Power iteration with two-sided bounds for the quantum dimer model on a graph of eight sites and 14 bonds

The bonds ⟨ij⟩ are 1–2, 1–3, 1–4, 2–5, 2–6, 3–5, 3–7, 4–6, 4–7, 4–8, 5–8, 6–7, 6–8, 7–8. The states are the coverings of all sites by disjoint bonds. Each way of re-pairing two dimers has amplitude −t, and adds v to the energy of the covering that allows it. Enclose the lowest eigenvalue E₀ for
  (a) t = 3; v = −2
  (b) t = 2; v = 1
  (c) t = 3; v = 2
  (d) t = 1; v = 0

Bounds are rounded outwards (lower ones down, upper ones up). Percentages come from the rounded numbers as printed.

(a) No off-diagonal element is positive, so by Perron–Frobenius some ground state is nonnegative and has every symmetry. Up to the site permutations (1 2 5 3)(4 6 8 7) and (1 5)(4 8), the amplitudes (with their weights) are ψ₁ on [1–2 3–5 4–6 7–8] (2), ψ₂ on [1–2 3–5 4–7 6–8] (2), ψ₃ on [1–2 3–5 4–8 6–7] (2), ψ₄ on [1–2 3–7 4–6 5–8] (4), ψ₅ on [1–4 2–6 3–7 5–8] (1). The weight w counts the configurations that share an amplitude. H is symmetric for the squared norm Σ wψ², and ⟨H⟩ = Σ wψ(Hψ)/Σ wψ². On the amplitudes, H acts as
  (Hψ)₁ = −10ψ₁ − 6ψ₂ − 3ψ₃ − 6ψ₄
  (Hψ)₂ = −6ψ₁ − 6ψ₂ − 3ψ₃
  (Hψ)₃ = −3ψ₁ − 3ψ₂ − 9ψ₃
  (Hψ)₄ = −3ψ₁ − 4ψ₄ − 3ψ₅
  (Hψ)₅ = −12ψ₄ − 8ψ₅

For any positive ψ, E₀ lies between the least and the greatest ratio Hψ/ψ (Collatz–Wielandt), taken entry by entry. A well-chosen constant minus H amplifies the ground state. Apply −1 − H repeatedly, removing common factors. Each row gives valid bounds, rounded outwards, with the first entry that sets each, and the best are kept:
ψ | Hψ | least ratio | greatest ratio
(1, 1, 1, 1, 1) | (−25, −15, −15, −10, −20) | −25.0000 (ψ₁) | −10.0000 (ψ₄)
(24, 14, 14, 9, 19) | (−420, −270, −240, −165, −260) | −19.2858 (ψ₂) | −13.6842 (ψ₅)
(396, 256, 226, 156, 241) | (−7110, −4590, −3990, −2535, −3800) | −17.9546 (ψ₁) | −15.7676 (ψ₅)
The last ψ has ⟨H⟩ = −12282320/702281 ≤ −17.4891.

Hence −17.9546 ≤ E₀ ≤ −17.4891, a gap of 6.2% of the trial energy's depth below the best unsymmetrized configuration (at −10). Numerically (uncertified) E₀ ≈ −17.5896, so the lower bound has 78% of the slack.

(b) Now
  (Hψ)₁ = 5ψ₁ − 4ψ₂ − 2ψ₃ − 4ψ₄
  (Hψ)₂ = −4ψ₁ + 3ψ₂ − 2ψ₃
  (Hψ)₃ = −2ψ₁ − 2ψ₂ + ψ₃
  (Hψ)₄ = −2ψ₁ + 2ψ₄ − 2ψ₅
  (Hψ)₅ = −8ψ₄ + 4ψ₅

Apply 7 − H repeatedly:
ψ | Hψ | least ratio | greatest ratio
(1, 1, 1, 1, 1) | (−5, −3, −3, −2, −4) | −5.0000 (ψ₁) | −2.0000 (ψ₄)
(12, 10, 10, 9, 11) | (−36, −38, −34, −28, −28) | −3.8000 (ψ₂) | −2.5454 (ψ₅)
(120, 108, 104, 91, 105) | (−404, −364, −352, −268, −308) | −3.3847 (ψ₃) | −2.9333 (ψ₅)
The last ψ has ⟨H⟩ = (−96960 − 78624 − 73216 − 97552 − 32340)/(28800 + 23328 + 21632 + 33124 + 11025) ≤ −3.2117.

Hence −3.3847 ≤ E₀ ≤ −3.2117, a gap of 3.3% of the trial energy's depth below the best unsymmetrized configuration (at 2). Numerically E₀ ≈ −3.2289, so the lower bound has 90% of the slack.

(c) Now
  (Hψ)₁ = 10ψ₁ − 6ψ₂ − 3ψ₃ − 6ψ₄
  (Hψ)₂ = −6ψ₁ + 6ψ₂ − 3ψ₃
  (Hψ)₃ = −3ψ₁ − 3ψ₂ + 3ψ₃
  (Hψ)₄ = −3ψ₁ + 4ψ₄ − 3ψ₅
  (Hψ)₅ = −12ψ₄ + 8ψ₅

Apply 12 − H repeatedly:
ψ | Hψ | least ratio | greatest ratio
(1, 1, 1, 1, 1) | (−5, −3, −3, −2, −4) | −5.0000 (ψ₁) | −2.0000 (ψ₄)
(17, 15, 15, 14, 16) | (−49, −57, −51, −43, −40) | −3.8000 (ψ₂) | −2.5000 (ψ₅)
(253, 237, 231, 211, 232) | (−851, −789, −777, −611, −676) | −3.3637 (ψ₁) | −2.8957 (ψ₄)
The last ψ has ⟨H⟩ = −1836082/578986 ≤ −3.1712.

Hence −3.3637 ≤ E₀ ≤ −3.1712, a gap of 2.7% of the trial energy's depth below the best unsymmetrized configuration (at 4). Numerically E₀ ≈ −3.1846, so the lower bound has 93% of the slack.

(d) Now
  (Hψ)₁ = −2ψ₂ − ψ₃ − 2ψ₄
  (Hψ)₂ = −2ψ₁ − ψ₃
  (Hψ)₃ = −ψ₁ − ψ₂ − ψ₃
  (Hψ)₄ = −ψ₁ − ψ₅
  (Hψ)₅ = −4ψ₄

Apply 2 − H repeatedly:
ψ | Hψ | least ratio | greatest ratio
(1, 1, 1, 1, 1) | (−5, −3, −3, −2, −4) | −5.0000 (ψ₁) | −2.0000 (ψ₄)
(7, 5, 5, 4, 6) | (−23, −19, −17, −13, −16) | −3.8000 (ψ₂) | −2.6666 (ψ₅)
(37, 29, 27, 21, 28) | (−127, −101, −93, −65, −84) | −3.4828 (ψ₂) | −3.0000 (ψ₅)
(201, 159, 147, 107, 140) | (−679, −549, −507, −341, −428) | −3.4529 (ψ₂) | −3.0571 (ψ₅)
The last ψ has ⟨H⟩ = −802466/239978 ≤ −3.3439.

Hence −3.4529 ≤ E₀ ≤ −3.3439, a gap of 3.3% of the trial energy's depth below the best unsymmetrized configuration (at 0). Numerically E₀ ≈ −3.3552, so the lower bound has 90% of the slack.